Anticommutation bounds for the Kitaev–Heisenberg model on a triangular prism

With Pauli matrices X, Y, Z on 6 sites, H is the sum of
−4XᵢXⱼ − YᵢYⱼ − ZᵢZⱼ on i–j = 1–4, 2–3, 5–6
−XᵢXⱼ − 4YᵢYⱼ − ZᵢZⱼ on i–j = 1–2, 3–6, 4–5
−XᵢXⱼ − YᵢYⱼ − 4ZᵢZⱼ on i–j = 1–3, 2–5, 4–6
Bound its lowest eigenvalue E₀.

Bounds, including those on the stars' eigenvalues, are rounded outwards (lower ones down, upper ones up). Percentages come from the printed bounds.

The 27 terms alone give E₀ ≥ −9×4 − 18×1 = −54. If strings P anticommute in pairs, (Σ cP)² = Σ c². Split H into such groups, and add up their minima:
  −4X₁X₄ − 4Z₁Z₃ ≥ −√32
  −Y₁Y₄ − X₁X₂ ≥ −√2
  −Z₁Z₄ − 4Y₄Y₅ − X₄X₆ ≥ −√18
  −4X₂X₃ − 4Y₁Y₂ − 4Z₂Z₅ ≥ −√48
  −Y₂Y₃ − Z₃Z₆ − X₁X₃ ≥ −√3
  −Z₂Z₃ − X₃X₆ − Y₁Y₃ ≥ −√3
  −4X₅X₆ − 4Y₃Y₆ − 4Z₄Z₆ ≥ −√48
  −Y₅Y₆ − Z₄Z₅ − X₂X₅ ≥ −√3
  −Z₅Z₆ − X₄X₅ − Y₄Y₆ ≥ −√3
  −Z₁Z₂ − Y₂Y₅ ≥ −√2
So E₀ ≥ −√32 − 2×√2 − √18 − 2×√48 − 4×√3 ≥ −33.513.

Halving some terms between two groups does better:
  −2X₁X₄ − 2Y₁Y₂ − 2Z₁Z₃ ≥ −√12
  −2X₁X₄ − 2Y₄Y₅ − 2Z₄Z₆ ≥ −√12
  −0.5Y₁Y₄ − 0.5Z₁Z₂ − 0.5X₁X₃ ≥ −√0.75
  −0.5Y₁Y₄ − 0.5Z₄Z₅ − 0.5X₄X₆ ≥ −√0.75
  −0.5Z₁Z₄ − 0.5X₁X₂ − 0.5Y₁Y₃ ≥ −√0.75
  −0.5Z₁Z₄ − 0.5X₄X₅ − 0.5Y₄Y₆ ≥ −√0.75
  −2X₂X₃ − 2Y₁Y₂ − 2Z₂Z₅ ≥ −√12
  −2X₂X₃ − 2Y₃Y₆ − 2Z₁Z₃ ≥ −√12
  −0.5Y₂Y₃ − 0.5Z₁Z₂ − 0.5X₂X₅ ≥ −√0.75
  −0.5Y₂Y₃ − 0.5Z₃Z₆ − 0.5X₁X₃ ≥ −√0.75
  −0.5Z₂Z₃ − 0.5X₁X₂ − 0.5Y₂Y₅ ≥ −√0.75
  −0.5Z₂Z₃ − 0.5X₃X₆ − 0.5Y₁Y₃ ≥ −√0.75
  −2X₅X₆ − 2Y₃Y₆ − 2Z₄Z₆ ≥ −√12
  −2X₅X₆ − 2Y₄Y₅ − 2Z₂Z₅ ≥ −√12
  −0.5Y₅Y₆ − 0.5Z₃Z₆ − 0.5X₄X₆ ≥ −√0.75
  −0.5Y₅Y₆ − 0.5Z₄Z₅ − 0.5X₂X₅ ≥ −√0.75
  −0.5Z₅Z₆ − 0.5X₃X₆ − 0.5Y₄Y₆ ≥ −√0.75
  −0.5Z₅Z₆ − 0.5X₄X₅ − 0.5Y₂Y₅ ≥ −√0.75
So E₀ ≥ −6×√12 − 12×√0.75 ≥ −31.177.

Or split H into stars, each with half of each of one site's bonds. Their lowest eigenvalues are at least −3.916 for {1…6}, so E₀ ≥ −23.496.

From above, take a stabilizer state with Y₁Y₄ = Y₂Y₃ = Y₅Y₆ = Y₁Y₂ = Y₃Y₆ = +1. Then Y₄Y₅ = Y₁Y₄·Y₂Y₃·Y₅Y₆·Y₁Y₂·Y₃Y₆ = +1, Y₁Y₃ = Y₂Y₃·Y₁Y₂ = +1, Y₂Y₅ = Y₂Y₃·Y₅Y₆·Y₃Y₆ = +1 and Y₄Y₆ = Y₁Y₄·Y₂Y₃·Y₁Y₂·Y₃Y₆ = +1. The other 18 terms average 0, as each anticommutes with one of these (X₁X₄ with Y₁Y₂, Z₁Z₄ with Y₁Y₂, X₂X₃ with Y₁Y₂, Z₂Z₃ with Y₁Y₂, X₅X₆ with Y₃Y₆, Z₅Z₆ with Y₃Y₆, X₁X₂ with Y₁Y₄, Z₁Z₂ with Y₁Y₄, …). So E₀ ≤ −3×4 − 6×1 = −18.

Diagonalization certifies −20.57897 ≤ E₀ ≤ −20.57896. Relative to that upper bound, the groups are 51% off, the stars 14% and the stabilizer state 13%. A moment bound minimizes ⟨H⟩ requiring only ⟨O†O⟩ ≥ 0, for O in the span of 1 and:
  the 18 single Paulis (27 moments after symmetry): no gain over −54
  the 27 terms, knowing only which anticommute (Lovász): E₀ ≥ −31.177, 51% off
  the terms, with their true products (117 moments): E₀ ≥ −22.611, 9.9% off
  + all strings on a site or bond (198 moments): E₀ ≥ −22.146, 7.6% off
  + products of touching terms (246 moments, 0.4 s): E₀ ≥ −20.57897, <0.001% off
  + products of any two terms (303 moments, 4 s): E₀ ≥ −20.57897, <0.001% off

Uncertified means of each type of term:
term | Lovász | last relaxation | a ground state
XX on 1–4, 2–3, 5–6 | 0.577 | 0.465 | 0.525
YY on 1–4, 2–3, 5–6 | 0.577 | 0.214 | 0.425
ZZ on 1–4, 2–3, 5–6 | 0.577 | 0.214 | −0.066
XX on 1–2, 3–6, 4–5 | 0.577 | 0.214 | 0.370
YY on 1–2, 3–6, 4–5 | 0.577 | 0.465 | 0.561
ZZ on 1–2, 3–6, 4–5 | 0.577 | 0.214 | −0.051
XX on 1–3, 2–5, 4–6 | 0.577 | 0.214 | 0.267
YY on 1–3, 2–5, 4–6 | 0.577 | 0.214 | 0.337
ZZ on 1–3, 2–5, 4–6 | 0.577 | 0.465 | 0.308